Delsarte–Yudin and Cohn–Woo three-point bounds for 51 particles on the sphere S⁷ with the inverse-cube repulsion 1/r³

N = 51 classical particles lie on the unit sphere in ℝ⁸, and r is the chord between two. The energy E sums 1/r³ over all 1275 pairs, and E₀ is its minimum.

Bounds are rounded outwards (lower ones down, upper ones up). The percentages that pairs and triples leave or close come from the printed bounds.

With t = x·y = 1 − r²/2, a pair has f(t) = 1/(2 − 2t)^(3/2). The zonal polynomials of S⁷ are P₁ = t, P₂ = (8t² − 1)/7, P₃ = (10t³ − 3t)/7, P₄ = (40t⁴ − 20t² + 1)/21, P₅ = (56t⁵ − 40t³ + 5t)/21, … By the addition theorem, each structure factor S_k = 1 + (2/51) Σ_pairs P_k(t) is a sum of squares. For h = Σ c_k P_k,
E = 1300.5 c₀ − 25.5 h(1) + Σ_pairs (f − h) + 25.5 Σ_(k≥1) c_k S_k,
so E₀ ≥ 1300.5 c₀ − 25.5 h(1) if h ≤ f and c₁, c₂, … ≥ 0.

Where should h touch f? The uniform moments are ⟨t^j⟩ = 0, 1/8, 0, 3/80, 0, … If S₁ to S_m vanished, a particle's 50 partners would have Σ t^j = 51⟨t^j⟩ − 1 = −1, 43/8, −1, 73/80, −1, … up to j = m. Rule m, the Gauss or Radau quadrature for these sums, puts w partners at each root t of a polynomial. As f's derivatives are nonnegative, its Hermite interpolant there is an h ≤ f. Each has c_k ≥ 0, and proves E₀ ≥ 25.5 Σ w f. The last column is the rule's own 1 + Σ w P_(m+1)(t), which no real configuration can make negative. All entries are calculated from the unrounded t and w.
m | polynomial | t (w) | f(t) | lower bound | S_(m+1)
1 | 50t + 1 | −0.020 (50) | 0.3432 | 437.5 | −6.1
2 | (t + 1)(56t − 5) | −1 (5.02), 0.089 (44.98) | 0.1250, 0.4068 | 482.6 | −5.7
3 | 48t² + 8t − 5 | −5/12 (20.25), 1/4 (29.75) | 0.2097, 0.5443 | 521.21 | −0.35
4 | (t + 1)(50t² + 6t − 5) | −1 (0.33), −0.382 (21.25), 0.262 (28.42) | 0.1250, 0.2176, 0.5575 | 523.03 | 1.4
At m = 5, 10t³ + 40t² + 5t − 4 has a root outside (−1, 1). Rule 4 has S₆ = 2.3, S₇ = 0.15, S₈ = 0.82, S₉ = 0.92, S₁₀ = 1.5, and nothing negative up to k = 18, so by duality those degrees add nothing.

For an explicit h of degree 4, round the nodes to −1, −0.4, −0.4, 0.3, 0.3 (doubled where h is tangent). Calculated unrounded and shown to 5 decimals, f's divided differences are
order 0: 0.125, 0.21343, 0.21343, 0.60368, 0.60368
order 1: 0.14739, 0.22868, 0.5575, 1.2936
order 2: 0.13548, 0.46974, 1.05158
order 3: 0.25712, 0.8312
order 4: 0.4416
h = 0.125 + 0.14739(t + 1) + 0.13548(t + 1)(t + 0.4) + 0.25712(t + 1)(t + 0.4)² + 0.4416(t + 1)(t + 0.4)²(t − 0.3)
= 0.34653 + 0.52738t + 0.78377t² + 0.91952t³ + 0.4416t⁴
= 0.46106 + 0.80323 P₁ + 0.879 P₂ + 0.64366 P₃ + 0.23184 P₄.
Here f − h = (t + 1)(t + 0.4)²(t − 0.3)² f⁽⁵⁾(ξ)/120 ≥ 0, h(1) = 3.01879 and E₀ ≥ 522.6.

Could real particles follow rule 4? Call its shells A, B, C. The polynomials ℓ_a = Σ ℓ_ak P_k that are 1 on shell a and 0 on the others are 0.0321 + 0.1538 P₁ + 1.1218 P₂, 0.344 − 1.855 P₁ − 2.199 P₂, 0.624 + 1.7012 P₁ + 1.0772 P₂. Sums of their products would be uniform averages, so a pair in shell c, at t, would carry 51 Σ ℓ_ak ℓ_bk P_k(t)/n_k − ℓ_a(1)δ_bc − ℓ_b(1)δ_ac triangles with the other sides a and b, where n_k = 1, 8, 35 counts harmonics. The table uses the unrounded t and ℓ, and takes each triangle on one of its sides.
ab on c | Gram determinant | count
AA on A | −4 | −0.88
AB on A | −1.91 | 2.497
AC on A | −0.545 | −2.29
BB on A | −0.583 | −8.857
BC on A | −0.014 | 27.612
CC on A | −0.274 | 3.099
BB on B | 0.451 | 5.245
BC on B | 0.716 | 15.144
CC on B | 0.665 | 12.852
CC on C | 0.83 | 17.775
The count is negative for AA on A, AC on A and BB on A. The count is positive, although a negative determinant forbids the triangle, for AB on A, BC on A and CC on A.

For three distinct particles x, y, z let u = x·y, v = x·z, p = y·z − uv and q = (1 − u²)(1 − v²). The zonal polynomials of the azimuths about x become Q₀ = 1, Q₁ = p, Q₂ = (7p² − q)/6, Q₃ = (3p³ − pq)/2, Q₄ = (33p⁴ − 18p²q + q²)/16, Q₅ = (143p⁵ − 110p³q + 15pq²)/48, … Averaged over triples, M_k[i, j] = 49⟨u^i v^j Q_k⟩ + ⟨u^(i+j) (1 − u²)^k⟩ is positive semidefinite, by the same addition theorem, and the Gram determinant requires q ≥ p². A semidefinite program adds this up to total degree D, and interval arithmetic verifies its bound.
D | moments | nearest shells t (w) with w > 0.06, uncertified | lower bound | seconds
8 | 40 | −1 (0.2), −0.81 (0.3), −0.38 (21.1), 0.26 (28.3) | 523.32 | 0.2
10 | 66 | −1 (0.1), −0.81 (0.6), −0.39 (18.3), −0.22 (3.2), 0.27 (27.8) | 523.61 | 0.5
12 | 101 | …, −0.87 (0.1), −0.52 (6.5), −0.31 (15.6), 0.09 (1.3), 0.27 (26.5) | 523.83 | 2.2
14 | 146 | …, −0.57 (3.4), −0.36 (16.6), −0.14 (2.2), 0.18 (5), 0.28 (22.7) | 523.95 | 11
16 | 203 | …, −0.41 (7.4), −0.29 (11), 0.06 (1.2), 0.26 (21.6), 0.32 (5.2) | 523.97 | 22

The best of 1000 numerical descents has, numerically, 21 kinds of site, with t from −0.759 to 0.450. Its verified energy gives 523.97 ≤ E₀ ≤ 525.91. Random positions average 659.7, so the correlation energy (the amount that the upper bound saves) is 133.8. Pairs alone leave 2.2% of the correlation energy. Triples close 10.1% of that at D = 8, 20.1% at D = 10, 27.8% at D = 12, 31.9% at D = 14 and 32.6% at D = 16, leaving 1.4%.

At D = 10 the gain over pairs (uncertified) falls to 79% without M₀, 19% without M₁, 45% without M₂ and 35% without M₃. It stays above 95% without any one of q ≥ p², M₄ and M₅. At D = 16, S₁ to S₆ are 0, 0.00034, 0, 0.029, 1.6, 1.9 in the relaxed optimum (where 0 means under 10⁻⁴) and 1.4×10⁻⁶, 0.0017, 0.012, 0.094, 1.7, 1.5 in the trial. On the trial, the certificate's slack comes from M₃ (33%), penalized triangles (28%), M₂ (17%), M₄ (10%), M₁ (6%), M₀ (6%) and smaller terms (under 1%). No pair's slack can exceed the gap, so interval bounds on it show that a ground state has every r ≥ 0.4.